Landau levels with both Rashba and Dresselhaus coupling

An electron in the continuum plane has H = ½π² + 0.2(σ_xπ_y − σ_yπ_x) + 0.8(σ_xπ_x − σ_yπ_y), with π = p + (−y, x) for a field B = 2, Pauli matrices σ and ħ = m = e = 1. With n the Landau index, the parity (−1)ⁿσ_z is conserved. Enclose E, the lowest Landau level of parity −1.

Bounds, including intermediate ones, are rounded outwards (lower ones down, upper ones up). Relative gaps and percentages come from the printed numbers.

The state (n, σ_z) has energy 2(n + ½). The Rashba term joins (n, ↑) to (n + 1, ↓), with the squared element 2·2·0.2²(n + 1) = 0.16(n + 1). The Dresselhaus term joins (n, ↓) to (n + 1, ↑), with 2.56(n + 1). The sector is a chain with energies aᵢ and bonds bᵢ from i to i + 1:
i | n, spin | aᵢ | bᵢ²
0 | 0, ↓ | 1 | 2.56
1 | 1, ↑ | 3 | 0.32
2 | 2, ↓ | 5 | 7.68
3 | 3, ↑ | 7 | 0.64
4 | 4, ↓ | 9 | 12.8
5 | 5, ↑ | 11 | 0.96
6 | 6, ↓ | 13 | 17.92
7 | 7, ↑ | 15 | 1.28

Completing the square on the lowering operator leaves 1 − 0.08 = 0.92 for ↑ and 1 − 1.28 = −0.28 for ↓, so H ≥ −0.28.

Cutting the chain gives upper bounds. For lower bounds, Cauchy–Schwarz trades each bond b of the tail for shifts −w and −b²/w of its two sites. If the tail then stays above ε, there are at most as many levels below ε as negative pivots dᵢ = aᵢ − ε − bᵢ²/dᵢ₊₁.

Keep 3 sites, with w alternating between 1.3 and 0.087 from b₂ on. Site 3 becomes 7 − 0.087 − 7.68/1.3 ≥ 1.0053, and site 4 becomes 9 − 1.3 − 0.64/0.087 ≥ 0.3436. Every two sites these rise by 0.062 and 0.32. At ε = 0.0919:
  d₂ = 4.9081 − 1.3 ≈ 3.608
  d₁ = 2.9081 − 0.32/3.608 ≈ 2.81941
  d₀ = 0.9081 − 2.56/2.81941 ≈ 0.00011
With no negative pivots, E ≥ 0.0919. The plain cut at ε = 0.0977 has
  d₂ = 4.9023
  d₁ = 2.9023 − 0.32/4.9023 ≈ 2.837025
  d₀ = 0.9023 − 2.56/2.837025 ≈ −0.000054
With one negative pivot, E ≤ 0.0977.

Keep 6 sites, with w alternating between 0.083 and 1.3 from b₅ on. Site 6 becomes 13 − 1.3 − 0.96/0.083 ≥ 0.133734939, and site 7 becomes 15 − 0.083 − 17.92/1.3 ≥ 1.132384615. Every two sites these rise by 0.14 and 0.062. At ε = 0.092972849:
  d₅ = 10.907027151 − 0.083 ≈ 10.824
  d₄ = 8.907027151 − 12.8/10.824 ≈ 7.72447
  d₃ = 6.907027151 − 0.64/7.72447 ≈ 6.8241736
  d₂ = 4.907027151 − 7.68/6.8241736 ≈ 3.78161616
  d₁ = 2.907027151 − 0.32/3.78161616 ≈ 2.822407246
  d₀ = 0.907027151 − 2.56/2.822407246 ≈ 0.0000000012
With no negative pivots, E ≥ 0.092972849. The plain cut at ε = 0.092972936 has
  d₅ = 10.907027064
  d₄ = 8.907027064 − 12.8/10.907027 ≈ 7.7334717
  d₃ = 6.907027064 − 0.64/7.7334717 ≈ 6.824269924
  d₂ = 4.907027064 − 7.68/6.824269924 ≈ 3.7816319543
  d₁ = 2.907027064 − 0.32/3.7816319543 ≈ 2.82240751248
  d₀ = 0.907027064 − 2.56/2.82240751248 ≈ −0.00000000019
With one negative pivot, E ≤ 0.092972936.

In exact arithmetic, with gaps relative to the cyclotron energy 2:
sites | first w | lower | upper | relative gap | seconds
1 | 1.3 | −0.4 | 1.1 | 0.75 | 0.03
2 | 0.089 | 0.091 | 0.114 | 0.012 | 0.03
3 | 1.3 | 0.0919 | 0.0977 | 0.0029 | 0.04
4 | 0.087 | 0.092969 | 0.093046 | 3.9e-5 | 0.03
5 | 1.3 | 0.092971 | 0.092983 | 6.0e-6 | 0.03
6 | 0.083 | 0.092972849 | 0.092972936 | 4.4e-8 | 0.04

The eigenstate's weights on sites 0 to 5 are about 0.7520, 0.2416, 0.0054, 8.9e-4, 9.6e-6 and 1.0e-6 (uncertified). They give ⟨σ_z⟩ ≈ −0.515. Second-order perturbation theory from site 0 gives 1 − 2.56/2 ≈ −0.280, which is below the best lower bound by 19% of 2.

The first three levels of each parity:
parity | level | lower | upper
+1 | 1 | 0.82575 | 0.82576
+1 | 2 | 1.65534 | 1.65535
+1 | 3 | 4.50890 | 4.50891
−1 | 1 | 0.09297 | 0.09298
−1 | 2 | 2.86492 | 2.86493
−1 | 3 | 4.02445 | 4.02446
The ground level has parity −1, and the first gap lies between 0.73277 and 0.73279.